Energy bounds for the spin-½ XXZ chain with bonds from the substitution A → AB, B → BBA

An infinite chain has spins Sₙ of length ½ (ħ = 1). A bond of type A adds −2 (SˣₙSˣₙ₊₁ + SʸₙSʸₙ₊₁) − 4 SᶻₙSᶻₙ₊₁ to H, and one of type B adds SˣₙSˣₙ₊₁ + SʸₙSʸₙ₊₁ + 2 SᶻₙSᶻₙ₊₁. The letters are those of the infinite word that A → AB, B → BBA generates. Bound the ground-state energy per site, e.

Bounds are rounded outwards (lower ones down, upper ones up). Gaps come from the printed bounds.

The word begins ABBBABBABBAABBBABBAABBBA. The letter counts transform by [[1, 1], [1, 2]], with leading eigenvalue (3 + √5)/2, so A and B have frequencies (3 − √5)/2 and (−1 + √5)/2. Counting longer words in the substituted ones gives theirs likewise. Share each term equally among the windows of three spins that hold it. H is the sum of the windows' operators, so e is at least the mean of their lowest levels.

bonds | frequency | operator | lowest level
AA | (5 − 2√5)/5 | −(Sˣ₁Sˣ₂ + Sʸ₁Sʸ₂) − 2 Sᶻ₁Sᶻ₂ − (Sˣ₂Sˣ₃ + Sʸ₂Sʸ₃) − 2 Sᶻ₂Sᶻ₃ | −1
AB | (5 − √5)/10 | −(Sˣ₁Sˣ₂ + Sʸ₁Sʸ₂) − 2 Sᶻ₁Sᶻ₂ + 0.5 (Sˣ₂Sˣ₃ + Sʸ₂Sʸ₃) + Sᶻ₂Sᶻ₃ | (1 − √57)/8 ≈ −0.818729
BA | (5 − √5)/10 | 0.5 (Sˣ₁Sˣ₂ + Sʸ₁Sʸ₂) + Sᶻ₁Sᶻ₂ − (Sˣ₂Sˣ₃ + Sʸ₂Sʸ₃) − 2 Sᶻ₂Sᶻ₃ | (1 − √57)/8 ≈ −0.818729
BB | (−5 + 3√5)/5 | 0.5 (Sˣ₁Sˣ₂ + Sʸ₁Sʸ₂) + Sᶻ₁Sᶻ₂ + 0.5 (Sˣ₂Sˣ₃ + Sʸ₂Sʸ₃) + Sᶻ₂Sᶻ₃ | −(1 + √3)/4 ≈ −0.683013

So e ≥ −0.7916.

On four spins equal shares give −0.7947. Shares may depend on the word, if they still add up along the chain. These optimized and rounded ones do better:

bonds | frequency | operator | lowest level
AAB | (5 − 2√5)/5 | −0.32 (Sˣ₁Sˣ₂ + Sʸ₁Sʸ₂) − 0.12 Sᶻ₁Sᶻ₂ − 1.1 (Sˣ₂Sˣ₃ + Sʸ₂Sʸ₃) − 3.48 Sᶻ₂Sᶻ₃ + 0.46 (Sˣ₃Sˣ₄ + Sʸ₃Sʸ₄) − 0.06 Sᶻ₃Sᶻ₄ | −0.9189
ABA | (25 − 11√5)/10 | −0.58 (Sˣ₁Sˣ₂ + Sʸ₁Sʸ₂) − 0.4 Sᶻ₁Sᶻ₂ + 0.08 (Sˣ₂Sˣ₃ + Sʸ₂Sʸ₃) + 2.12 Sᶻ₂Sᶻ₃ − 0.58 (Sˣ₃Sˣ₄ + Sʸ₃Sʸ₄) − 0.4 Sᶻ₃Sᶻ₄ | −0.7389
ABB | −2 + √5 | −0.58 (Sˣ₁Sˣ₂ + Sʸ₁Sʸ₂) − 0.4 Sᶻ₁Sᶻ₂ + 0.08 (Sˣ₂Sˣ₃ + Sʸ₂Sʸ₃) + 2.1 Sᶻ₂Sᶻ₃ + 0.46 (Sˣ₃Sˣ₄ + Sʸ₃Sʸ₄) − 0.04 Sᶻ₃Sᶻ₄ | −0.6721
BAA | (5 − 2√5)/5 | 0.46 (Sˣ₁Sˣ₂ + Sʸ₁Sʸ₂) − 0.06 Sᶻ₁Sᶻ₂ − 1.1 (Sˣ₂Sˣ₃ + Sʸ₂Sʸ₃) − 3.48 Sᶻ₂Sᶻ₃ − 0.32 (Sˣ₃Sˣ₄ + Sʸ₃Sʸ₄) − 0.12 Sᶻ₃Sᶻ₄ | −0.9189
BAB | (−5 + 3√5)/10 | 0.46 (Sˣ₁Sˣ₂ + Sʸ₁Sʸ₂) − 0.06 Sᶻ₁Sᶻ₂ − 0.84 (Sˣ₂Sˣ₃ + Sʸ₂Sʸ₃) − 3.2 Sᶻ₂Sᶻ₃ + 0.46 (Sˣ₃Sˣ₄ + Sʸ₃Sʸ₄) − 0.06 Sᶻ₃Sᶻ₄ | −0.9002
BBA | −2 + √5 | 0.46 (Sˣ₁Sˣ₂ + Sʸ₁Sʸ₂) − 0.04 Sᶻ₁Sᶻ₂ + 0.08 (Sˣ₂Sˣ₃ + Sʸ₂Sʸ₃) + 2.1 Sᶻ₂Sᶻ₃ − 0.58 (Sˣ₃Sˣ₄ + Sʸ₃Sʸ₄) − 0.4 Sᶻ₃Sᶻ₄ | −0.6721
BBB | (5 − 2√5)/5 | 0.46 (Sˣ₁Sˣ₂ + Sʸ₁Sʸ₂) − 0.04 Sᶻ₁Sᶻ₂ + 0.08 (Sˣ₂Sˣ₃ + Sʸ₂Sʸ₃) + 2.08 Sᶻ₂Sᶻ₃ + 0.46 (Sˣ₃Sˣ₄ + Sʸ₃Sʸ₄) − 0.04 Sᶻ₃Sᶻ₄ | −0.6840

So e ≥ −0.7672.

From above, cut the chain into blocks in symmetrized ground states, so that cut bonds average to zero. For example, open blocks have ground energies −1.000 for A, −1.000 for B, −2.630 for AAB, −2.576 for ABA, −2.278 for ABB, −2.449 for BAB and −2.186 for BBB. Optimized cuts give e ≤ −0.499 for blocks of up to 2 spins, −0.616 for 4, −0.656 for 6, −0.679 for 8, −0.693 for 10, −0.700 for 12 and −0.708 for 14. With up to six, the main blocks are AABAB (24% of the spins), ABBAA (21%) and BBAB (17%). After 7 substitutions A and B become blocks of 610 and 987 spins that tile the chain with the frequencies of A and B. On them, matrix-product states of bond dimension 16 have energies of at most −454.53 and −735.60, so the mean energy over the mean length gives e ≤ −0.7452.

In the optimized lower bounds below, each window may pass to the next any operator on their common spins, which can beat the shares printed above. A gap is the distance to −0.7452, as a fraction of |e| ≈ 0.7452.

spins | words | equal shares | gap | optimized | gap | time
3 | 4 | −0.7916 | 6.2% | −0.7916 | 6.2% | 0.1 s
4 | 7 | −0.7947 | 6.6% | −0.767 | 2.9% | 0.4 s
5 | 10 | −0.772 | 3.6% | −0.7517 | 0.87% | 0.8 s
6 | 14 | −0.770 | 3.3% | −0.7487 | 0.47% | 3 s

Hence −0.7487 ≤ e ≤ −0.7452. The lower bound comes from the optimized windows of six spins in this table, by a separate certificate that is not printed.